Energy bounds for the spin-½ XX chain with nickel-mean bonds

An infinite chain has spins Sₙ of length ½ (ħ = 1). A bond of type A adds 0.75 (SˣₙSˣₙ₊₁ + SʸₙSʸₙ₊₁) to H, and one of type B adds SˣₙSˣₙ₊₁ + SʸₙSʸₙ₊₁. The letters are those of the infinite word that A → ABBB, B → A generates. Bound the ground-state energy per site, e.

Bounds are rounded outwards (lower ones down, upper ones up). Gaps come from the printed bounds.

The word begins ABBBAAAABBBABBBABBBABBBA. The letter counts transform by [[1, 1], [3, 0]], with leading eigenvalue (1 + √13)/2, so A and B have frequencies (−1 + √13)/6 and (7 − √13)/6. Counting longer words in the substituted ones gives theirs likewise. Share each term equally among the windows of three spins that hold it. H is the sum of the windows' operators, so e is at least the mean of their lowest levels.

bonds | frequency | operator | lowest level
AA | (−5 + 2√13)/9 | 0.375 (Sˣ₁Sˣ₂ + Sʸ₁Sʸ₂) + 0.375 (Sˣ₂Sˣ₃ + Sʸ₂Sʸ₃) | −3√2/16 ≈ −0.2652
AB | (7 − √13)/18 | 0.375 (Sˣ₁Sˣ₂ + Sʸ₁Sʸ₂) + 0.5 (Sˣ₂Sˣ₃ + Sʸ₂Sʸ₃) | −0.3125
BA | (7 − √13)/18 | 0.5 (Sˣ₁Sˣ₂ + Sʸ₁Sʸ₂) + 0.375 (Sˣ₂Sˣ₃ + Sʸ₂Sʸ₃) | −0.3125
BB | (7 − √13)/9 | 0.5 (Sˣ₁Sˣ₂ + Sʸ₁Sʸ₂) + 0.5 (Sˣ₂Sˣ₃ + Sʸ₂Sʸ₃) | −√2/4 ≈ −0.3536

So e ≥ −0.3164.

On five spins equal shares give −0.3055. Shares may depend on the word, if they still add up along the chain. These optimized and rounded ones do better:

bonds | frequency | operator | lowest level
AAAA | (−5 + 2√13)/27 | 0.15 (Sˣ₁Sˣ₂ + Sʸ₁Sʸ₂) + 0.25 (Sˣ₂Sˣ₃ + Sʸ₂Sʸ₃) + 0.2 (Sˣ₃Sˣ₄ + Sʸ₃Sʸ₄) + 0.15 (Sˣ₄Sˣ₅ + Sʸ₄Sʸ₅) | −(3 + 5√2)/40 ≈ −0.2518
AAAB | (−5 + 2√13)/27 | 0.15 (Sˣ₁Sˣ₂ + Sʸ₁Sʸ₂) + 0.3 (Sˣ₂Sˣ₃ + Sʸ₂Sʸ₃) + 0.2 (Sˣ₃Sˣ₄ + Sʸ₃Sʸ₄) + 0.1 (Sˣ₄Sˣ₅ + Sʸ₄Sʸ₅) | −√101/40 ≈ −0.2512
AABB | (−5 + 2√13)/27 | 0.1 (Sˣ₁Sˣ₂ + Sʸ₁Sʸ₂) + 0.2 (Sˣ₂Sˣ₃ + Sʸ₂Sʸ₃) + 0.2 (Sˣ₃Sˣ₄ + Sʸ₃Sʸ₄) + 0.1 (Sˣ₄Sˣ₅ + Sʸ₄Sʸ₅) | −0.2
ABBB | (7 − √13)/18 | 0.2 (Sˣ₁Sˣ₂ + Sʸ₁Sʸ₂) + 0.5 (Sˣ₂Sˣ₃ + Sʸ₂Sʸ₃) + 0.4 (Sˣ₃Sˣ₄ + Sʸ₃Sʸ₄) + 0.2 (Sˣ₄Sˣ₅ + Sʸ₄Sʸ₅) | −(2 + 3√5)/20 ≈ −0.4354
BAAA | (−5 + 2√13)/27 | 0.1 (Sˣ₁Sˣ₂ + Sʸ₁Sʸ₂) + 0.2 (Sˣ₂Sˣ₃ + Sʸ₂Sʸ₃) + 0.25 (Sˣ₃Sˣ₄ + Sʸ₃Sʸ₄) + 0.15 (Sˣ₄Sˣ₅ + Sʸ₄Sʸ₅) | −0.2338
BABB | (31 − 7√13)/54 | 0.1 (Sˣ₁Sˣ₂ + Sʸ₁Sʸ₂) + 0.2 (Sˣ₂Sˣ₃ + Sʸ₂Sʸ₃) + 0.2 (Sˣ₃Sˣ₄ + Sʸ₃Sʸ₄) + 0.1 (Sˣ₄Sˣ₅ + Sʸ₄Sʸ₅) | −0.2
BBAA | (−5 + 2√13)/27 | 0.1 (Sˣ₁Sˣ₂ + Sʸ₁Sʸ₂) + 0.2 (Sˣ₂Sˣ₃ + Sʸ₂Sʸ₃) + 0.2 (Sˣ₃Sˣ₄ + Sʸ₃Sʸ₄) + 0.1 (Sˣ₄Sˣ₅ + Sʸ₄Sʸ₅) | −0.2
BBAB | (31 − 7√13)/54 | 0.1 (Sˣ₁Sˣ₂ + Sʸ₁Sʸ₂) + 0.2 (Sˣ₂Sˣ₃ + Sʸ₂Sʸ₃) + 0.15 (Sˣ₃Sˣ₄ + Sʸ₃Sʸ₄) + 0.1 (Sˣ₄Sˣ₅ + Sʸ₄Sʸ₅) | −(2 + √29)/40 ≈ −0.1846
BBBA | (7 − √13)/18 | 0.2 (Sˣ₁Sˣ₂ + Sʸ₁Sʸ₂) + 0.4 (Sˣ₂Sˣ₃ + Sʸ₂Sʸ₃) + 0.5 (Sˣ₃Sˣ₄ + Sʸ₃Sʸ₄) + 0.2 (Sˣ₄Sˣ₅ + Sʸ₄Sʸ₅) | −(2 + 3√5)/20 ≈ −0.4354

So e ≥ −0.2984.

From above, cut the chain into blocks in symmetrized ground states, so that cut bonds average to zero. For example, open blocks have ground energies −0.375 for A, −0.500 for B, −0.839 for AAA, −0.952 for AAB, −1.008 for ABB, −1.068 for BAB and −1.118 for BBB. Optimized cuts give e ≤ −0.227 for blocks of up to 2 spins, −0.256 for 4, −0.263 for 6, −0.270 for 8, −0.272 for 10, −0.274 for 12 and −0.276 for 14. With up to six, the main blocks are AABBB (19% of the spins), ABBBA (19%) and BBBAA (13%). After 8 substitutions A and B become blocks of 1159 and 508 spins that tile the chain with the frequencies of A and B. On them, matrix-product states of bond dimension 16 have energies of at most −329.82 and −144.86, so the mean energy over the mean length gives e ≤ −0.284.

In the optimized lower bounds below, each window may pass to the next any operator on their common spins, which can beat the shares printed above. A gap is the distance to −0.284, as a fraction of |e| ≈ 0.284.

spins | words | equal shares | gap | optimized | gap | time
3 | 4 | −0.3164 | 11% | −0.3164 | 11% | 0.2 s
4 | 7 | −0.333 | 17% | −0.316 | 11% | 0.6 s
5 | 9 | −0.3055 | 7.6% | −0.298 | 4.9% | 1 s
6 | 10 | −0.313 | 10% | −0.298 | 4.9% | 2 s

Hence −0.298 ≤ e ≤ −0.284. The lower bound comes from the optimized windows of five spins in this table, by a separate certificate that is not printed.